How small can Bk⁵²⁺ be?

Bk⁵²⁺ (rhodium-like berkelium) has 45 electrons and a fixed nucleus, with H = Σᵢ(−½∇ᵢ² − 97/rᵢ) + W (continuum, nonrelativistic, atomic units), where W sums 1/rᵢⱼ over 990 pairs. What do bounds on energies prove about ⟨Σrᵢ⟩, ⟨Σrᵢ²⟩ and ⟨Σ1/rᵢ²⟩ in an exact ground state, of energy E?

Bounds are rounded outwards (lower ones down, upper ones up), as are the two percentages that pin ⟨Σ1/rᵢ²⟩. The gap and percentages come from the printed numbers.

The Hartree–Fock determinant [Kr] 4d⁹ ²D gives E ≤ −27199. So for an observable A and any number t, a lower bound L on H + tA gives, in the ground state, t⟨A⟩ ≥ L − E ≥ L + 27199. Smearing the 45 electrons to Gaussians of width s lowers their repulsion, and their difference from a screening charge (charges q shaped like exp(−r²/a²)) has a positive Coulomb energy. Dropping that square gives Onsager's inequality W ≥ Σᵢu(rᵢ) − D, with u(r) = maxₛ[Σq erf(r/√(a² + s²))/r − 1/(√(2π)s)] and D = ΣΣqq′/√(π(a² + a′²)). That leaves independent electrons, whose lowest levels we add up. At t = 0, (q, a) = (1.7, 0.015), (5.3, 0.041), (16.1, 0.1), (22, 0.26) gives D ≤ 5652.74 (the unrounded sum of self-energies near 76.9, 273, 1034, 743 and cross terms near 233, 305, 162, 891, 500, 1435). At a few radii, with one term for each Gaussian and the smeared electron's self-energy last, adding the terms as rounded:

r | best s | u(r) | screened charge 97 − ru
0.01 | 0.011 | 94 + 138 + 180 + 95 − 36 = 471 | 92.3
0.02 | 0.013 | 72 + 130 + 178 + 95 − 31 = 444 | 88.1
0.05 | 0.022 | 33.7 + 92.4 + 164.3 + 94.0 − 18.1 = 366.3 | 78.7
0.1 | 0.036 | 17.0 + 52.5 + 131.5 + 90.2 − 11.1 = 280.1 | 69.0
0.2 | 0.066 | 8.5 + 26.5 + 79.0 + 77.9 − 6.0 = 185.9 | 59.8
0.5 | 0.18 | 3.40 + 10.60 + 32.18 + 42.88 − 2.22 = 86.84 | 53.6

Lower bounds on the filled levels of −½∇² − 97/r + u are 1s² −4249.01, 2s² −830.99, 2p⁶ −810.38, 3s² −284.58, 3p⁶ −274.40, 3d¹⁰ −255.12, 4s² −132.53, 4p⁶ −127.73, 4d⁹ −118.93, so E ≥ −21890.85 − 5652.74 ≥ −27544. That gap, 345 or 1.3% of the upper bound's size, gets divided by t, so t can't be small, while a large t distorts the atom.

The virial theorem puts the kinetic energy at T ≤ 27544. Hardy's inequality gives ⟨Σ1/rᵢ²⟩ ≤ 8T ≤ 220352. Filling oscillator shells, 2 × 1.5 + 6 × 2.5 + 12 × 3.5 + 20 × 4.5 + 5 × 5.5 = 177.5, gives ⟨Σrᵢ²⟩ ≥ 177.5²/2T ≥ 0.57. Filling hydrogenic ones gives ⟨Σ1/rᵢ⟩ ≤ 2√((2/2 + 8/8 + 18/18 + 17/32)T) ≤ 624, so ⟨Σrᵢ⟩ ≥ 45²/624 ≥ 3.24. Adding tA to the one-electron potential, and refitting the screening, gives, around the best t:

A | t | L | ⟨A⟩
Σ1/rᵢ² | −0.015 | −28347 | ≤ 76534
Σ1/rᵢ² | −0.03 | −29274 | ≤ 69167
Σ1/rᵢ² | −0.07 | −32771 | ≤ 79600
Σ1/rᵢ² | 0.02 | −26619 | ≥ 29000
Σ1/rᵢ² | 0.05 | −25457 | ≥ 34840
Σ1/rᵢ² | 0.1 | −23924 | ≥ 32750
Σrᵢ | 200 | −26007 | ≥ 5.96
Σrᵢ | 500 | −23899 | ≥ 6.60
Σrᵢ | 1000 | −20868 | ≥ 6.33
Σrᵢ² | 500 | −26619 | ≥ 1.16
Σrᵢ² | 1000 | −25876 | ≥ 1.32
Σrᵢ² | 2000 | −24750 | ≥ 1.22

With the term 1000r², (q, a) = (1.6, 0.015), (5.3, 0.04), (15.5, 0.11), (22.4, 0.18) gives D ≤ 6407.24 and, per electron, the lower bounds 1s² −4228.16, 2s² −803.41, 2p⁶ −784.33, 3s² −239.21, 3p⁶ −230.99, 3d¹⁰ −216.22, 4s² −41.03, 4f¹⁴ −39.40, 4p −39.23, so H + tA ≥ −19468.57 − 6407.24 ≥ −25876. Hence ⟨Σrᵢ²⟩ ≥ (−25876 + 27199)/1000 ≥ 1.32. Compared with t = 0, this filling has 14 more in 4f, with 5 fewer in 4p and 9 fewer in 4d.

With the term 500r, (q, a) = (1.4, 0.014), (5.1, 0.037), (15.7, 0.099), (22.6, 0.19) gives D ≤ 6436.65 and, per electron, the lower bounds 1s² −4211.94, 2s² −772.81, 2p⁶ −756.53, 3s² −190.34, 3p⁶ −183.74, 3d¹⁰ −172.52, 4s² 13.03, 4p⁶ 14.74, 4f⁹ 15.61, so H + tA ≥ −17462.01 − 6436.65 ≥ −23899. Hence ⟨Σrᵢ⟩ ≥ (−23899 + 27199)/500 ≥ 6.60.

The term −0.03/r² lowers the effective l of s states to √(¼ − 0.06) − ½ = −0.064. Then (q, a) = (1.6, 0.013), (5.7, 0.04), (15.3, 0.099), (22.3, 0.25) gives D ≤ 5741.54 and, per electron, the lower bounds 1s² −4899.89, 2s² −899.38, 2p⁶ −828.06, 3s² −300.59, 3p⁶ −278.31, 3d¹⁰ −256.75, 4s² −137.93, 4p⁶ −129.13, 4d⁹ −119.55, so H + tA ≥ −23532.03 − 5741.54 ≥ −29274. Hence ⟨Σ1/rᵢ²⟩ ≤ (−29274 + 27199)/(−0.03) ≤ 69167.

For comparison, per electron in the determinant's (not canonical) orbitals:

subshell | ⟨1/r²⟩ | ⟨r⟩ | ⟨r²⟩
1s | 18637 | 0.0156 | 0.000324
2s | 2124 | 0.0650 | 0.00495
2p | 710 | 0.0548 | 0.00363
3s | 516 | 0.159 | 0.0288
3p | 173 | 0.151 | 0.0262
3d | 101 | 0.130 | 0.0197
4s | 170 | 0.314 | 0.111
4p | 56.9 | 0.310 | 0.108
4d | 32.8 | 0.298 | 0.101
sum over all 45 | 49839 | 8.18 | 2.22

So ⟨Σ1/rᵢ²⟩, of which 1s supplies 75%, is pinned between 69% and 139% of the determinant's value. The bound on ⟨Σrᵢ⟩ reaches 81% (from T alone, 40%), and that on ⟨Σrᵢ²⟩, of which 4d supplies 41%, reaches 59% (from T alone, 26%). Neither gets an upper bound, since for t < 0 the energy is unbounded below.